Boundary terms in a cluster bound for the extended Hubbard model of poly(2,5-pentalenylene)

An infinite chain of C8H4 units is modelled by one π orbital on each of the sites A, B, C, D, E, F, G, L (carbon). Each cell's bonds, with the far end's cell offset in brackets, are of four types:
  α: A–B, A–C, F–L, G–L, with t = 2.4
  β: B–D, C–E, D–F, E–G, with t = 2.4
  γ: D–E, with t = 2.2
  δ: L–A(1), with t = 2.2
Coordination numbers are 3 for A, D, E and L, and 2 for B, C, F and G.

  H = Σ_bonds [−t T_ij + V q_i q_j] + Σ_sites (U/2) q_i²,

with T_ij = Σ_σ (c†_iσ c_jσ + h.c.) and q_i = n_i − 1. Here V = 2 and U = 8. Energies are in eV. There is n = 1 electron per site, and e is the ground-state energy per site.

Take the cluster B0 D0 E0 F0 L0 A1, with sites numbered 1 to 6 in that order. Sites are named by position, so B1 is site B of cell 1. Which equalities between the means of equivalent operators raise its lower bound on e most, starting from equal weights?

Bounds are rounded outwards (lower ones down, upper ones up). Gaps and percentages come from the printed numbers.

Averaging a ground state over the lattice's symmetries keeps its energy and gives equivalent terms equal means. The equivalent sites are A ~ L, B ~ C ~ F ~ G and D ~ E. So if a cluster operator h has the same total coefficient, for each type of term, as one cell of H − μ Σ q_i, then 8e = ⟨h⟩, which is at least the lowest level λ of h over all sectors of particle number and Sᶻ. Each bound has its own best μ, and a cluster's means refer to a mixture of the lowest states of h with the right density. The cluster has the bonds α 45, β 12 24, γ 23, δ 56. Equal weights give
  h = −9.6 T_45 − 4.8(T_12 + T_24) − 2.2(T_23 + T_56) + 4(q_2² + q_3² + q_5² + q_6²) + 8(q_1² + q_4²) + 8 q_4 q_5 + 4(q_1 q_2 + q_2 q_4) + 2(q_2 q_3 + q_5 q_6) − μ[(q_2 + q_3 + q_5 + q_6) + 2(q_1 + q_4)],
and e ≥ −3.2337 at μ ≈ 0.00. The largest sector has 400 states. Some of the means that should agree are (uncertified)
  q_5² 0.456, q_6² 0.026;
  q_1² 0.297, q_4² 0.454;
  q_2² 0.356, q_3² 0.062;
  T_12 1.687, T_24 0.520;
  q_1 q_2 −0.267, q_2 q_4 −0.064.

Upper bounds come from trial states. Uncorrelated sites, filled at random so as to minimize just the on-site terms, have energy 0. A Hartree–Fock state (local spins up to 0.26, hardly any net spin) gives e ≤ −1.6706. Matrix-product states of bond dimension 16, 40 and 100 give e ≤ −1.8691, −1.9094 and −1.9191. A gap is the distance from a lower bound to −1.9191, relative to the energy 1.9191 gained over the uncorrelated sites.

If operators O₁ and O₂ are equivalent in the lattice, a multiple of O₁ − O₂ may be added to h, and the best one forces ⟨O₁⟩ = ⟨O₂⟩. We write S_i for the spin at i, Y_ij = Σ_σ (c†_iσ c_jσ + h.c.)(n_i,−σ − n_j,−σ)² and S_ij = ½ c†_i σ c_j + h.c. (σ being the Pauli matrices). For the five types of operator whose means disagree most, among simple ones on up to three orbitals, imposing just the most violated relation gives
  Y_12 − Y_24, with mean 1.288: e ≥ −2.9953;
  T_12 − T_24, with mean 1.167: e ≥ −3.0324;
  q_4² T_12 − q_1² T_24, with mean 0.617: e ≥ −2.9210;
  q_5² − q_6², with mean 0.430: e ≥ −3.0379;
  S_2·S_4 − S_1·S_2, with mean 0.405: e ≥ −3.0196.
Each step below makes such trials and keeps the best, reoptimizing all coefficients. An arrow is a translation, and ~ another symmetry.
step | O₁ | O₂ | their sites | ⟨O₁⟩, ⟨O₂⟩ before | both after | lower bound | its rise as a share of the starting gap
1 | q_4² T_12 | q_1² T_24 | F0 B0 D0 ~ B0 D0 F0 | 0.763, 0.146 | 0.502 | −2.9210 | 24%
2 | q_5² | q_6² | L0 ~ A1 | 0.394, 0.050 | 0.350 | −2.7843 | 10%
3 | q_2² | q_3² | D0 ~ E0 | 0.396, 0.089 | 0.330 | −2.6875 | 7.4%
4 | Y_12 | Y_24 | B0 D0 ~ D0 F0 | 0.953, 0.464 | 0.563 | −2.6533 | 2.6%
5 | q_4² T_23 | q_1² T_23 | F0 D0 E0 ~ B0 D0 E0 | 0.510, 0.147 | 0.366 | −2.5956 | 4.4%
6 | T_25 | T_35 | D0 L0 ~ E0 L0 | 0.000, −0.481 | −0.150 | −2.5522 | 3.3%
7 | q_5² T_36 | q_5² T_26 | L0 E0 A1 ~ L0 D0 A1 | −0.051, −0.271 | −0.251 | −2.5495 | 0.2%
8 | T_34 | T_13 | E0 F0 ~ B0 E0 | 0.216, −0.421 | 0.115 | −2.5353 | 1.1%
9 | S_2·S_34 | S_2·S_13 | D0 E0 F0 ~ D0 B0 E0 | −0.127, −0.272 | −0.165 | −2.5232 | 0.9%

At step 2 the largest mismatch, 0.834 between Y_12 and Y_24, would have gained 0.0788, against 0.1367 for the one kept. Steps 1, 4, 5, 6, 7, 8 and 9 bring in operators that h did not contain. Rounded to three decimals, the final certificate, at μ = 0.114, adds to h
  4.358(q_4² T_12 − q_1² T_24) + 3.925(q_5² − q_6²) + 3.633(q_2² − q_3²) + 1.926(Y_12 − Y_24) + 1.777(q_4² T_23 − q_1² T_23) + 1.426(T_25 − T_35) + 0.796(q_5² T_36 − q_5² T_26) + 0.316(T_34 − T_13) + 1.364(S_2·S_34 − S_2·S_13).
With 0, 1, 2, … electrons the lowest levels are about 52.91, 21.02, −5.40, −16.21, −20.11, −20.185, −20.185, −20.185, −19.84, −17.69, −9.44, 18.17, 51.09. The proved minimum gives e ≥ −20.1855/8 ≥ −2.5232.

Optimizing the weights of H's terms imposes 8 relations and gives −2.5703. Whole families, with P_ij = c†_i↑ c†_i↓ c_j↓ c_j↑ + h.c., X_ij = Σ_σ (c†_iσ c_jσ + h.c.)(n_i,−σ − ½) and R_kij = c†_k↑ c†_k↓ (c_i↓ c_j↑ + c_j↓ c_i↑) + h.c., add to that:
family | more relations | lower bound | share of that gap closed
+ T_ij | 3 | −2.4794 | 14%
+ q_k² T_ij | 10 | −2.4995 | 11%
+ Y_ij | 4 | −2.5044 | 10%
+ S_k·S_ij | 10 | −2.5064 | 10%
+ S_i·S_j | 4 | −2.5334 | 5.7%
+ R_kij | 10 | −2.5351 | 5.4%
+ q_k T_ij | 10 | −2.5411 | 4.5%
+ q_k² S_i·S_j | 10 | −2.5450 | 3.9%
+ P_ij | 4 | −2.5514 | 2.9%
+ q_i q_j | 3 | −2.5623 | 1.2%
+ X_ij | 11 | −2.5642 | 0.9%
+ q_i² q_j² | 4 | −2.5673 | 0.5%
+ the families on up to two orbitals together | 44 | −2.4436 | 19%
+ the families on up to three orbitals together | 106 | −2.4283 | 22%
The first eight families' largest mismatches at the optimized weights are T_36 −0.00007 against T_26 −0.554; q_3² T_25 0.000 against q_2² T_35 −0.223; Y_36 −0.00002 against Y_26 −0.318; S_2·S_36 0.185 against S_3·S_26 0.00004; S_3·S_6 0.098 against S_2·S_6 −0.065; R_235 0.000 against R_325 −0.122; q_3 T_25 0.129 against q_2 T_35 0.000; q_5² S_3·S_6 0.031 against q_5² S_2·S_6 −0.020.
The families q_i q_j², q_k q_i q_j and q_k S_i·S_j, with 23 relations in all, gain next to nothing alone and have no row. The last row took 9 s from a warm start, and the nine chosen relations reach 88% of its gain over their starting point.

The gap 0.5092 of the best bound splits among the terms of H by the difference of their uncertified means:
term | coefficient per site | mean in the bound | in the best trial state | part of the gap
q_i² on A and L | 1 | 0.3775 | 0.3177 | −0.060
q_i² on B, C, F and G | 2 | 0.3688 | 0.2744 | −0.189
q_i² on D and E | 1 | 0.3633 | 0.3120 | −0.051
T_ij on α bonds | −1.2 | 1.4520 | 0.9690 | 0.580
q_i q_j on α bonds | 1 | −0.2194 | −0.1097 | 0.110
T_ij on γ bonds | −0.275 | 0.6832 | 0.4344 | 0.068
q_i q_j on γ bonds | 0.25 | −0.0788 | −0.0438 | 0.009
T_ij on δ bonds | −0.275 | 0.9147 | 0.7941 | 0.033
Three smaller terms, not listed, make up 0.009.

Result: −2.4283 ≤ e ≤ −1.9191 eV, a gap of 27%. The lower bound comes from adding the families on up to three orbitals together, by a separate certificate that is not shown. The best mean-field energy found, −1.6706, is too high by 0.2485 to 0.7577.